A dilute three-dimensional Bose gas with a hard core and three repulsive steps

Spinless bosons fill space, with ħ = mass = 1 and a pair potential v(r) that is infinite for r < 0.2, 36 up to r = 0.4, 25 up to r = 0.9, 16 up to r = 1 and 0 beyond. We bound the ground-state energy per particle, e, in the thermodynamic limit, at the densities n = 0.0005, n = 2×10⁻⁸, n = 10⁻⁹ and n = 2×10⁻¹⁵.

Bounds on e are rounded outwards (lower ones down, upper ones up), and the gaps between them come from the printed numbers. Each k² is rounded down.

Solve ∇²f = vf outwards, with sinh(κr)/r and cosh(κr)/r, κ = √v: κ = 6 gives f′/f = 4.697 at r = 0.4, κ = 5 gives f′/f = 3.901 at r = 0.9 and κ = 4 gives f′/f = 3.425 at r = 1. Matching 1 − a/r gives the scattering length a = 3.425/4.425 = 0.7740. Energies marked * are in units of the dilute limit, 2πna.

Dyson's lemma. If −∇²f + vf = k²f has f > 0 and f′ ≥ 0 up to R, then integrating along rays in the other particles' Voronoi cells gives H ≥ k²X/2, where X counts the particles with a neighbour within R. The others form a packing, so their share is at most √2/(nR³) (Hales), and e ≥ k²(1 − share)/2.

From above, take such an f with f′(b) just above 0, scaled to 1 from b on. Its product over pairs has e = (n/2)∫g(v − ½∇²ln f) (Jackson–Feenberg). The bracket is nonnegative, and as f ≤ 1 the pair distribution obeys g ≤ f²/(1 − h)², with h = n∫(1 − f²). So e ≤ e₂/(1 − h)², where e₂ = (n/2)∫(f′² + vf²).

Quantity | n = 0.0005 | n = 2×10⁻⁸ | n = 10⁻⁹ | n = 2×10⁻¹⁵
na³ | 0.000232 | 9.27×10⁻⁹ | 4.64×10⁻¹⁰ | 9.27×10⁻¹⁶
R | 17 | 530 | 1300 | 120000
k² | 0.000514 | 1.56×10⁻⁸ | 1.05×10⁻⁹ | 1.34×10⁻¹⁵
packed share | 0.576 | 0.475 | 0.644 | 0.4092
e* ≥ | 0.0448 | 0.0421 | 0.0384 | 0.0406
b | 6 | 200 | 500 | 40000
h | 0.03742 | 0.00156 | 0.000487 | 6.23×10⁻⁶
e₂* | 1.17835 | 1.0047 | 1.0019 | 1.0000
e* ≤ | 1.2718 | 1.0079 | 1.0029 | 1.0001

Cells (Lieb–Yngvason). In Neumann cells of side ℓ, keep a share η of the kinetic energy, with gap Δ = ηπ²/(2ℓ²), and turn the rest into UX, with U = (1 − η)k²/2. In the constant state |0⟩ of p particles, let q be the chance that a pair is within R, and q₀ ≤ 1 its value without walls. Then ⟨X⟩ ≥ x = p(q/q₀)(1 − (1 − q₀)^(p−1)), and counting pairs gives ⟨X²⟩/⟨X⟩ ≤ w = min(p, p(p − 1)q[2 + (p − 2)(4q₀ + (p − 3)q)]/x). Since X ≥ X|0⟩⟨0|X/⟨X⟩, the cell's energy Eₚ is at least the smaller root of E² − (Δ + Uw)E + ΔUx, and E₁ = 0. If Eₚ ≥ μp − c up to a p at which Eₚ ≥ μp, superadditivity extends that to all p, and e ≥ μ − c/(nℓ³). The tables show a few p, and their x, w and Eₚ* use unrounded inputs.

n = 0.0005: ℓ = 16, R = 6.5, k² = 0.0106 and η = 0.54 give Δ* = 4.28, U* = 1.00 and q = 0.1694. Take μ* = 0.2352.
p | 2 | 4 | 6
x | 0.3389 | 1.516 | 2.924
w | 2.000 | 4.000 | 6.000
Eₚ* | 0.2406 | 0.8775 | 1.412
Eₚ* − μ*p | −0.2298 | −0.0633 | 0.0008
The worst of all p ≤ 6 is p = 1, so e* ≥ 0.2352 − 0.2352/2.048, which certifies 0.120.

n = 2×10⁻⁸: ℓ = 580, R = 140, k² = 8.54×10⁻⁷ and η = 0.21 give Δ* = 31.7, U* = 3.47 and q = 0.04419. Take μ* = 0.6549.
p | 2 | 3 | 7 | 10
x | 0.08838 | 0.2573 | 1.603 | 3.158
w | 2.000 | 2.303 | 4.703 | 8.009
Eₚ* | 0.2531 | 0.7260 | 4.004 | 6.559
Eₚ* − μ*p | −1.0567 | −1.2387 | −0.5803 | 0.01
The worst of all p ≤ 10 is p = 3, so e* ≥ 0.6549 − 1.2387/3.90224, which certifies 0.337.

n = 10⁻⁹: ℓ = 1900, R = 340, k² = 5.93×10⁻⁸ and η = 0.2 give Δ* = 56.2, U* = 4.88 and q = 0.01946. Take μ* = 0.8430.
p | 2 | 3 | 7 | 13 | 19
x | 0.03892 | 0.1154 | 0.7698 | 2.665 | 5.456
w | 2.000 | 2.121 | 3.046 | 5.919 | 10.89
Eₚ* | 0.1621 | 0.4786 | 3.105 | 9.693 | 16.04
Eₚ* − μ*p | −1.5239 | −2.0504 | −2.796 | −1.266 | 0.023
The worst of all p ≤ 19 is p = 7, so e* ≥ 0.8430 − 2.796/6.859, which certifies 0.435.

n = 2×10⁻¹⁵: ℓ = 260000, R = 19000, k² = 3.38×10⁻¹³ and η = 0.071 give Δ* = 533, U* = 16.1 and q = 0.001504. Take μ* = 1.501.
p | 2 | 17 | 35 | 82 | 129
x | 0.003007 | 0.4040 | 1.742 | 9.361 | 22.42
w | 2.000 | 2.444 | 3.907 | 12.83 | 29.78
Eₚ* | 0.04577 | 6.138 | 26.30 | 132.6 | 253.8
Eₚ* − μ*p | −2.95623 | −19.379 | −26.235 | 9.518 | 60.171
The worst of all p ≤ 129 is p = 35, so e* ≥ 1.501 − 26.235/35.152, which certifies 0.754.

Result | n = 0.0005 | n = 2×10⁻⁸ | n = 10⁻⁹ | n = 2×10⁻¹⁵
e* ≥, cells reoptimized for Temple's Ux(Δ − Uw)/(Δ − Ux) | 0.0694 | 0.303 | 0.388 | 0.750
best gap/upper bound | 91% | 67% | 57% | 25%